Charge transfer with four strictly correlated electrons on 11 sites of a square lattice

A finite lattice model has four electrons, at most two per site. The sites are A (0,0), B (1,0), C (2,0), D (0,1), E (1,1), F (2,1), G (3,1), H (1,2), J (2,2), K (2,3), L (1,4):

  A B C
  D E F G
    H J
      K
    L

The Coulomb pair energy 100/r is rounded to w = 100, 71, 50, 45, 35, 33, 32, 28, 25, 24 at squared distances r² = 1, 2, 4, 5, 8, 9, 10, 13, 16, 17. A pair on one site has w = 200. For 0 ≤ x ≤ 0.9 the mean occupations are ρ = A 0.15, B x, C 0.3, D 0.2, E 0.35, F 0.95 − x, G 0.05 + x, H 0.35, J 0.4, K 0.35, L 0.9 − x. A plan is a mixture of configurations (lists of occupied sites) with these means, and V(x) is the least mean repulsion of any plan.

The pair energies are
    A   B   C   D   E   F   G   H   J   K   L
A 200 100  50 100  71  45  32  45  35  28  24
B     200 100  71 100  71  45  50  45  32  25
C         200  45  71 100  71  45  50  33  24
D             200 100  50  33  71  45  35  32
E                 200 100  50 100  71  45  33
F                     200 100  71 100  50  32
G                         200  45  71  45  28
H                             200 100  71  50
J                                 200 100  45
K                                     200  71
L                                         200

Lower bounds. For a potential u on the sites, let c be the least of repulsion minus summed u over the 880 configurations. Averaging over a plan gives V(x) ≥ c + Σ u_i ρ_i(x), a line of slope u_B + u_G − u_F − u_L. Each u below is optimal at the stated x, and a configuration that attains c is in brackets.
1. At x = 0, u = (0, 35, 60, 23, 100, 147, 64, 84, 103, 53, 5) has c = 310 − 284 = 26 (AFHK) and Σuρ = 294.1 − 53x, so V ≥ 320.1 − 53x.
2. At x = 0.9, u = (70, 138, 119, 52, 124, 145, 88, 95, 116, 51, 0) has c = 328 − 412 = −84 (ABGJ) and Σuρ = 339.65 + 81x, so V ≥ 255.65 + 81x.
3. Lines 1 and 2 cross at x ≈ 0.48, where u = (35, 76, 79, 51, 112, 138, 80, 87, 105, 46, 0) has c = 330 − 332 = −2 (AEGJ) and Σuρ = 302 + 18x, so V ≥ 300 + 18x.
4. Lines 1 and 3 cross at x ≈ 0.28, where u = (12, 47, 70, 25, 101, 146, 74, 84, 101, 46, 0) has c = 338 − 316 = 22 (AFGH) and Σuρ = 291.45 − 25x, so V ≥ 313.45 − 25x.
5. Lines 2 and 3 cross at x ≈ 0.70, where u = (52, 117, 115, 51, 122, 144, 85, 91, 112, 48, 0) has c = 288 − 343 = −55 (ACGH) and Σuρ = 329.7 + 58x, so V ≥ 274.7 + 58x.
6. Lines 1 and 4 cross at x ≈ 0.24, where u = (0, 35, 58, 23, 99, 144, 62, 82, 99, 50, 4) has c = 310 − 276 = 34 (AFHK) and Σuρ = 285.95 − 51x, so V ≥ 319.95 − 51x.
7. Lines 3 and 4 cross at x ≈ 0.31, where u = (30, 67, 72, 43, 106, 135, 76, 84, 103, 46, 0) has c = 271 − 258 = 13 (AEGK) and Σuρ = 290.55 + 8x, so V ≥ 303.55 + 8x.
8. Lines 3 and 5 cross at x ≈ 0.63, where u = (50, 99, 97, 51, 120, 142, 83, 89, 108, 46, 0) has c = 288 − 319 = −31 (ACGH) and Σuρ = 318.3 + 40x, so V ≥ 287.3 + 40x.
9. Lines 2 and 5 cross at x ≈ 0.83, where u = (53, 121, 119, 52, 124, 145, 88, 95, 116, 51, 0) has c = 288 − 355 = −67 (ACGH) and Σuρ = 337.1 + 64x, so V ≥ 270.1 + 64x.
10. Lines 1 and 6 cross at x ≈ 0.08, where u = (0, 35, 59, 23, 100, 146, 63, 83, 101, 51, 4) has c = 310 − 280 = 30 (AFHK) and Σuρ = 290.05 − 52x, so V ≥ 320.05 − 52x.
11. Lines 3 and 7 cross at x ≈ 0.36, where u = (35, 76, 79, 50, 112, 139, 80, 86, 105, 46, 0) has c = 330 − 332 = −2 (AEGJ) and Σuρ = 302.4 + 17x, so V ≥ 300.4 + 17x.
12. Lines 3 and 8 cross at x ≈ 0.58, where u = (45, 87, 90, 51, 113, 140, 81, 87, 106, 46, 0) has c = 306 − 321 = −15 (ACFK) and Σuρ = 309.5 + 28x, so V ≥ 294.5 + 28x.
13. Lines 5 and 9 cross at x ≈ 0.77, where u = (51, 118, 116, 51, 123, 143, 86, 94, 114, 49, 0) has c = 288 − 347 = −59 (ACGH) and Σuρ = 331.5 + 61x, so V ≥ 272.5 + 61x.
14. Lines 5 and 13 cross at x ≈ 0.73, where u = (52, 118, 116, 51, 123, 144, 86, 93, 114, 49, 0) has c = 288 − 347 = −59 (ACGH) and Σuρ = 332.25 + 60x, so V ≥ 273.25 + 60x.

Upper bounds. At both ends, and wherever the highest line changes, a plan attains it:
x = 0: 0.25 CFHL + 0.25 EFKL + 0.2 DFJL + 0.1 AFJL + 0.05 AFHK + 0.05 CFHK + 0.05 EFJL + 0.05 EGJL costs 0.25·322 + 0.25·331 + 0.2·304 + 0.1·281 + 0.05·310 + 0.05·370 + 0.05·381 + 0.05·298 = 320.1.
Lines 1 and 10, x = 0.05: 0.25 CFHL + 0.2 DFJL + 0.2 EFKL + 0.1 AFJL + 0.05 AFHK + 0.05 BFHK + 0.05 CEJL + 0.05 EFGK + 0.05 EGJL costs 0.25·322 + 0.2·304 + 0.2·331 + 0.1·281 + 0.05·310 + 0.05·345 + 0.05·294 + 0.05·390 + 0.05·298 = 317.45.
Lines 10 and 6, x = 0.1: 0.2 CFHL + 0.15 DFJL + 0.15 EFKL + 0.1 AFJL + 0.1 BFHK + 0.1 CEJL + 0.05 AFHK + 0.05 DFGK + 0.05 EFGL + 0.05 EGJL costs 0.2·322 + 0.15·304 + 0.15·331 + 0.1·281 + 0.1·345 + 0.1·294 + 0.05·310 + 0.05·313 + 0.05·343 + 0.05·298 = 314.85.
Lines 6 and 4, x = 6.5/26 = 0.25: 0.25 CEJL + 0.2 DFGK + 0.15 BFHL + 0.1 AFJL + 0.1 BFHK + 0.05 AFHK + 0.05 CFHL + 0.05 EFGL + 0.05 EGJL costs 0.25·294 + 0.2·313 + 0.15·299 + 0.1·281 + 0.1·345 + 0.05·310 + 0.05·322 + 0.05·343 + 0.05·298 = 307.2.
Lines 4 and 7, x = 9.9/33 = 0.3: 0.3 CEJL + 0.2 BFHL + 0.2 DFGK + 0.1 BFHK + 0.05 AFGH + 0.05 AFGK + 0.05 AFJL + 0.05 EGJL costs 0.3·294 + 0.2·299 + 0.2·313 + 0.1·345 + 0.05·338 + 0.05·300 + 0.05·281 + 0.05·298 = 305.95.
Lines 7 and 11, x = 3.15/9 = 0.35: 0.3 CEJL + 0.2 DFGK + 0.15 BFHL + 0.1 AFGH + 0.1 BFHK + 0.05 AEGK + 0.05 BFJL + 0.05 BGJL costs 0.3·294 + 0.2·313 + 0.15·299 + 0.1·338 + 0.1·345 + 0.05·271 + 0.05·318 + 0.05·259 = 306.35.
Lines 11 and 3, x = 0.4: 0.25 CEJL + 0.15 BFHL + 0.15 DFGK + 0.1 AFGH + 0.1 BFHK + 0.1 BGJL + 0.05 AEGJ + 0.05 BDFK + 0.05 CEGK costs 0.25·294 + 0.15·299 + 0.15·313 + 0.1·338 + 0.1·345 + 0.1·259 + 0.05·330 + 0.05·309 + 0.05·315 = 307.2.
Lines 3 and 12, x = 5.5/10 = 0.55: 0.2 CEGK + 0.15 BDGJ + 0.15 BFHL + 0.1 AFGH + 0.1 BFHK + 0.1 BGJL + 0.1 CEJL + 0.05 AEGJ + 0.05 BDFK costs 0.2·315 + 0.15·310 + 0.15·299 + 0.1·338 + 0.1·345 + 0.1·259 + 0.1·294 + 0.05·330 + 0.05·309 = 309.9.
Lines 12 and 8, x = 7.2/12 = 0.6: 0.25 CEGK + 0.2 BDGJ + 0.2 BFHL + 0.1 AEGJ + 0.1 BFHK + 0.05 ACGH + 0.05 BFJL + 0.05 BGJL costs 0.25·315 + 0.2·310 + 0.2·299 + 0.1·330 + 0.1·345 + 0.05·288 + 0.05·318 + 0.05·259 = 311.3.
Lines 8 and 5, x = 12.6/18 = 0.7: 0.2 BDGJ + 0.2 BEGK + 0.15 ACGH + 0.1 BFGH + 0.1 BFHK + 0.1 CEJL + 0.05 BFJL + 0.05 BGJL + 0.05 CEGK costs 0.2·310 + 0.2·317 + 0.15·288 + 0.1·382 + 0.1·345 + 0.1·294 + 0.05·318 + 0.05·259 + 0.05·315 = 315.3.
Lines 5 and 14, x = 1.45/2 = 0.725: 0.225 BEGK + 0.2 BDGJ + 0.125 ACGH + 0.125 BFGH + 0.1 BFHK + 0.1 CEJL + 0.05 BGJL + 0.025 ACGJ + 0.025 BCJL + 0.025 CEGK costs 0.225·317 + 0.2·310 + 0.125·288 + 0.125·382 + 0.1·345 + 0.1·294 + 0.05·259 + 0.025·309 + 0.025·289 + 0.025·315 = 316.75.
Lines 14 and 13, x = 0.75: 0.2 BDGJ + 0.2 BEGK + 0.15 ACGH + 0.1 BFGH + 0.1 BFHK + 0.05 BCJL + 0.05 BEGJ + 0.05 BGJL + 0.05 CEGK + 0.05 CEJL costs 0.2·310 + 0.2·317 + 0.15·288 + 0.1·382 + 0.1·345 + 0.05·289 + 0.05·382 + 0.05·259 + 0.05·315 + 0.05·294 = 318.25.
Lines 13 and 9, x = 2.4/3 = 0.8: 0.2 BDGJ + 0.2 BEGK + 0.15 ACGH + 0.1 BCJL + 0.1 BEGJ + 0.1 BFGH + 0.05 BFHK + 0.05 BGHK + 0.05 CEGK costs 0.2·310 + 0.2·317 + 0.15·288 + 0.1·289 + 0.1·382 + 0.1·382 + 0.05·345 + 0.05·288 + 0.05·315 = 321.3.
Lines 9 and 2, x = 14.45/17 = 0.85: 0.25 BEGK + 0.2 BDGJ + 0.1 ACGH + 0.1 BCGH + 0.1 BEGJ + 0.05 ACGJ + 0.05 BCJL + 0.05 BFGH + 0.05 BFHK + 0.05 BGHK costs 0.25·317 + 0.2·310 + 0.1·288 + 0.1·356 + 0.1·382 + 0.05·309 + 0.05·289 + 0.05·382 + 0.05·345 + 0.05·288 = 324.5.
x = 0.9: 0.25 BEGK + 0.2 BCGH + 0.2 BDGJ + 0.1 BEGJ + 0.05 ABGJ + 0.05 ACGH + 0.05 ACGJ + 0.05 BFHK + 0.05 BGHK costs 0.25·317 + 0.2·356 + 0.2·310 + 0.1·382 + 0.05·328 + 0.05·288 + 0.05·309 + 0.05·345 + 0.05·288 = 328.55.
Mixing neighbouring plans attains it in between, so V is exact throughout. Its greatest sag below its end-to-end chord is 17.04, and relative to that the largest gap was 82% with 2 lines, 17% with 3 or 4, 7.1% with 5 to 7, 2.2% with 8, 1.6% with 9 to 11, 0.59% with 12 and 0.098% with 13.

At a kink two potentials are optimal, so their difference stops a combination of counts n from fluctuating:
x | slope | in every optimal plan
0.05 | −53 → −52 | n(ABDE) − n(JK) = 0
0.1 | −52 → −51 | n(ABDL) − n(FJ) = 0
0.25 | −51 → −25 | 5n(ABCG) − 3n(KL) = 2
0.3 | −25 → 8 | 20n(B) + 18n(AD) + 5n(E) + 2n(CGJ) − 11n(F) = 9, and also n(EF) = 1
0.35 | 8 → 17 | 9n(B) + 7n(CD) + 6n(E) + 5n(A) + 4n(FG) + 2n(HJ) = 15, and also n(ABCD) = 1
0.4 | 17 → 18 | n(DH) − n(F) = 0
0.55 | 18 → 28 | 11n(BC) + 10n(A) + 2n(F) + n(EGJ) = 13, and also n(ABC) = 1
0.6 | 28 → 40 | 10n(B) + 5n(CE) + 3n(A) − 2n(DKL) = 8, and also n(ADKL) = 1
0.7 | 40 → 58 | 8n(BC) + n(J) − n(DL) = 8, and also n(BC) = 1
0.725 | 58 → 60 | n(HJ) − n(ADFL) = 0
0.75 | 60 → 61 | n(H) − n(AF) = 0
0.8 | 61 → 64 | n(BC) − n(DEH) − 2n(L) = 0, and also n(DEHL) = 1
0.85 | 64 → 81 | n(AB) = 1
For any bias b between −25 and 8, V(x) − bx is least at x = 0.3.